The one-dimensional soft-Coulomb model of N³⁺

Four electrons on a continuous line repel by w(r) = 1/√(r² + 0.25), in atomic units. A nucleus of charge 7 attracts each with v(x) = −7/√(x² + 0.25). E is the lowest singlet, and E′ the lowest triplet.

Bounds, including those on v and orbital energies, are rounded outwards (lower ones down, upper ones up). Gaps come from the printed numbers.

Cutting the line at ±7 with Neumann conditions can only lower E, and v ≥ −0.998 outside. With one, two, three or four electrons out there, their repulsion dropped and the rest bounded as below, the energy is at least −24.952 − 0.998 = −25.950, −20.566 − 2 × 0.998 = −22.562, −11.082 − 3 × 0.998 = −14.076 or −4 × 0.998 = −3.992. So a lower bound for |x| < 7 holds on the whole line, up to −25.950.

At the nucleus, v(0) = −14. Inside the cuts, orbitals 1 to 8 have energies of at least −11.082, −6.698, −4.383, −3.045, −2.226, −1.692, −1.341, −1.117. Dropping w gives E ≥ −2 × 11.082 − 2 × 6.698 = −35.560.

A preliminary trial state gives E ≤ −28.21. Bazley's inequality w ≥ P[P(w + c)⁻¹P]⁻¹P − c holds for any projection P and shift c > 0. If P keeps the orbital products with energy under the cutoff −28.21 + 6c, all others stay at or above −28.21, and a finite matrix gives the bound. Projected singly, the pairs in the orbitals (1,1,2,2), even or odd under exchange, would trade means for harmonic means:
pair | number | ⟨w⟩ | 1/⟨1/(w + 0.1)⟩ − 0.1
(1,1) even | 1 | 1.611 | 1.522
(1,2) odd | 3 | 1.285 − 0.181 ≈ 1.104 | 1.013
(1,2) even | 1 | 1.285 + 0.181 ≈ 1.466 | 1.330
(2,2) even | 1 | 1.212 | 1.000
First order is about −35.560 + 1.611 + 3 × 1.104 + 1.466 + 1.212 ≈ −27.959. The cutoff −27.61 keeps 20 singlets and gives −28.402. The best trial state's main configurations in the first eight orbitals have these uncertified weights.
orbitals | energy | in that matrix's lowest state | in the best trial state (hard-wall orbitals)
(1,1,2,2) | −2 × 11.082 − 2 × 6.698 = −35.560 | 0.9394 | 0.9259
(1,1,2,4) | −2 × 11.082 − 6.698 − 3.045 = −31.907 | 0.0477 | 0.0574
(1,2,2,3) | −11.082 − 2 × 6.698 − 4.383 = −28.861 | 0.0052 | 0.0062
(1,1,3,3) | −2 × 11.082 − 2 × 4.383 = −30.930 | 0.0050 | 0.0059
(1,1,2,6) | −2 × 11.082 − 6.698 − 1.692 = −30.554 | 0.0017 | 0.0021
(1,1,2,8) | −2 × 11.082 − 6.698 − 1.117 = −29.979 | 0.0003 | 0.0006
all others | – | 0.0007 | 0.0019

Rayleigh–Ritz with walls at ±7 gives upper bounds, and gaps are relative to w's effect, 7.34.
c | cutoff | Neumann states | lower | upper | gap | time
0.1 | −27.61 | 20 | −28.41 | −28.20 | 2.9% | 60 ms
0.5 | −25.21 | 50 | −28.305 | −28.211 | 1.3% | 70 ms
1 | −22.21 | 128 | −28.256 | −28.214 | 0.57% | 0.099 s
2 | −16.21 | 568 | −28.229 | −28.216 | 0.18% | 0.31 s
So −28.229 ≤ E ≤ −28.216. Removing electrons in turn (the least spin is lowest, by Lieb–Mattis) leaves N⁴⁺ in [−24.9513, −24.9475], costing 3.2647 to 3.2815, then N⁵⁺ in [−20.56543, −20.56533], costing 4.38207 to 4.38597, then N⁶⁺ in [−11.08138, −11.08137], costing 9.48395 to 9.48406.

The same method encloses the other state.
state | bound without w (inside the cuts) | main orbitals and weight | lower | upper | minus E
lowest triplet | −33.245 | (1,1,2,3), 87% | −26.9453 | −26.9355 | [1.2707, 1.2935]

Heavier nuclei give:
nuclear charge | E | E′ − E
8 | [−34.105, −34.091] | [1.648, 1.674]
9 | [−40.122, −40.106] | [2.016, 2.046]
11 | [−52.4699, −52.4630] | [2.7322, 2.7454]